Building the Kantorovich potential of three electrons on 9 sites of a simple cubic lattice

A finite lattice model has three electrons, at most one per site. The sites are A (1,1,0), B (0,0,1), C (1,0,1), D (1,1,1), E (1,2,1), F (0,0,2), G (1,0,2), H (0,1,2), J (1,1,2). The screened pair energy 100 exp(−r/3)/r is rounded to w = 72, 44, 32, 26, 21, 18 at squared distances r² = 1, 2, 3, 4, 5, 6. The mean occupations are ρ = A 0.4, B 0.2, C 0.3, D 0.9, E 0.3, F 0.2, G 0.2, H 0.2, J 0.3. A plan is a mixture of configurations (lists of occupied sites) with these means, and V is the least mean repulsion of any plan. No quantum state with these occupations has less.

The pair energies are
   B  C  D  E  F  G  H  J
A 32 44 72 44 18 21 21 26
B    72 44 21 72 44 44 32
C       72 26 44 72 32 44
D          72 32 44 44 72
E             18 21 32 44
F                72 72 44
G                   44 72
H                      72

Given any potential u on the sites, call a configuration's repulsion minus its sum of u its net energy. If c is the lowest of the 84 net energies, averaging gives V ≥ c + Σ u_i ρ_i. Start from the potential of ρ less the one unit of charge nearest the site (its own first), rounded: u = A 74, B 73, C 97, D 119, E 71, F 59, G 72, H 72, J 95. The lowest are ABJ, ACJ, with c = 90 − 74 − 73 − 95 = −152, so V ≥ −152 + 270.8 = 118.8.

If every lowest configuration has at most k electrons in a set S, but ρ(S) > k, raising u on S by δ gains δ(ρ(S) − k), until a fuller configuration ties. Each step scans many sets for an S with a large gain. It lists the configurations that are lowest, then one that ties with them soonest and its present net energy. A site written twice counts double, and is raised by 2δ.
1. S = DFG has ρ = 1.3 but gets none from ABJ, ACJ. BDG has 2 there, at 132 − 73 − 119 − 72 = −132, so δ = 20/2 = 10. Now u = (74, 73, 97, 129, 71, 69, 82, 72, 95), c = −152, V ≥ 131.8.
2. S = ABCDE has ρ = 2.1 but gets 2 from ABJ, ACJ, BDG. BDE has 3 there, at 137 − 73 − 129 − 71 = −136, so δ = 16. Now u = (90, 89, 113, 145, 87, 69, 82, 72, 95), c = −184, V ≥ 133.4.
3. S = ADEHJ has ρ = 2.1 but gets at most 2 from ABJ, ACJ, BDE, BDG. ADH has 3 there, at 137 − 90 − 145 − 72 = −170, so δ = 14. Now u = (104, 89, 113, 159, 101, 69, 82, 86, 109), c = −212, V ≥ 134.8.
4. S = DGJ has ρ = 1.4 but gets 1 from ABJ, ACJ, ADH, BDE. BDJ has 2 there, at 148 − 89 − 159 − 109 = −209, so δ = 3. Now u = (104, 89, 113, 162, 101, 69, 85, 86, 112), c = −215, V ≥ 136.
5. S = CDF has ρ = 1.4 but gets at most 1 from ABJ, ACJ, ADH, BDE, BDJ. ADF has 2 there, at 122 − 104 − 162 − 69 = −213, so δ = 2. Now u = (104, 89, 115, 164, 101, 71, 85, 86, 112), c = −217, V ≥ 136.8.
6. S = EFGHJ has ρ = 1.2 but gets 1 from ACJ, ADF, ADH, BDE, BDJ, CDH. CEJ has 2 there, at 114 − 115 − 101 − 112 = −214, so δ = 3. Now u = (104, 89, 115, 164, 104, 74, 88, 89, 115), c = −220, V ≥ 137.4.
7. S = G has ρ = 0.2 but gets none from ACJ, ADF, ADH, BDE, BDJ, CDH, CEJ, DEF. ADG has 1 there, at 137 − 104 − 164 − 88 = −219, so δ = 1. Now u = (104, 89, 115, 164, 104, 74, 89, 89, 115), c = −220, V ≥ 137.6.
8. S = ACDDEJ has ρ = 3.1 but gets 3 from ACJ, ADF, ADG, ADH, BDE, BDJ, CDH, CEJ, DEF, DEG. ADJ has 4 there, at 170 − 104 − 164 − 115 = −213, so δ = 7. Now u = (111, 89, 122, 178, 111, 74, 89, 89, 122), c = −241, V ≥ 138.3.

The lowest configurations can now be mixed into ρ, and such a plan attains the bound:
probability | configuration | repulsion | sum of u
0.2 | ADG | 72 + 21 + 44 = 137 | 378
0.2 | CDH | 72 + 32 + 44 = 148 | 389
0.1 | ADF | 72 + 18 + 32 = 122 | 363
0.1 | ADJ | 72 + 26 + 72 = 170 | 411
0.1 | BDE | 44 + 21 + 72 = 137 | 378
0.1 | BDJ | 44 + 32 + 72 = 148 | 389
0.1 | CEJ | 26 + 44 + 44 = 114 | 355
0.1 | DEF | 72 + 32 + 18 = 122 | 363
Hence V = 0.2·137 + 0.2·148 + 0.1·122 + 0.1·170 + 0.1·137 + 0.1·148 + 0.1·114 + 0.1·122 = 138.3, which is 52.6 below the mean field, Σ_{i<j} w_ij ρ_i ρ_j = 190.9. Relative to that 52.6, the gap was 37% initially, 9.3% after step 2, 4.4% after step 4, 1.7% after step 6 and 1.3% after step 7.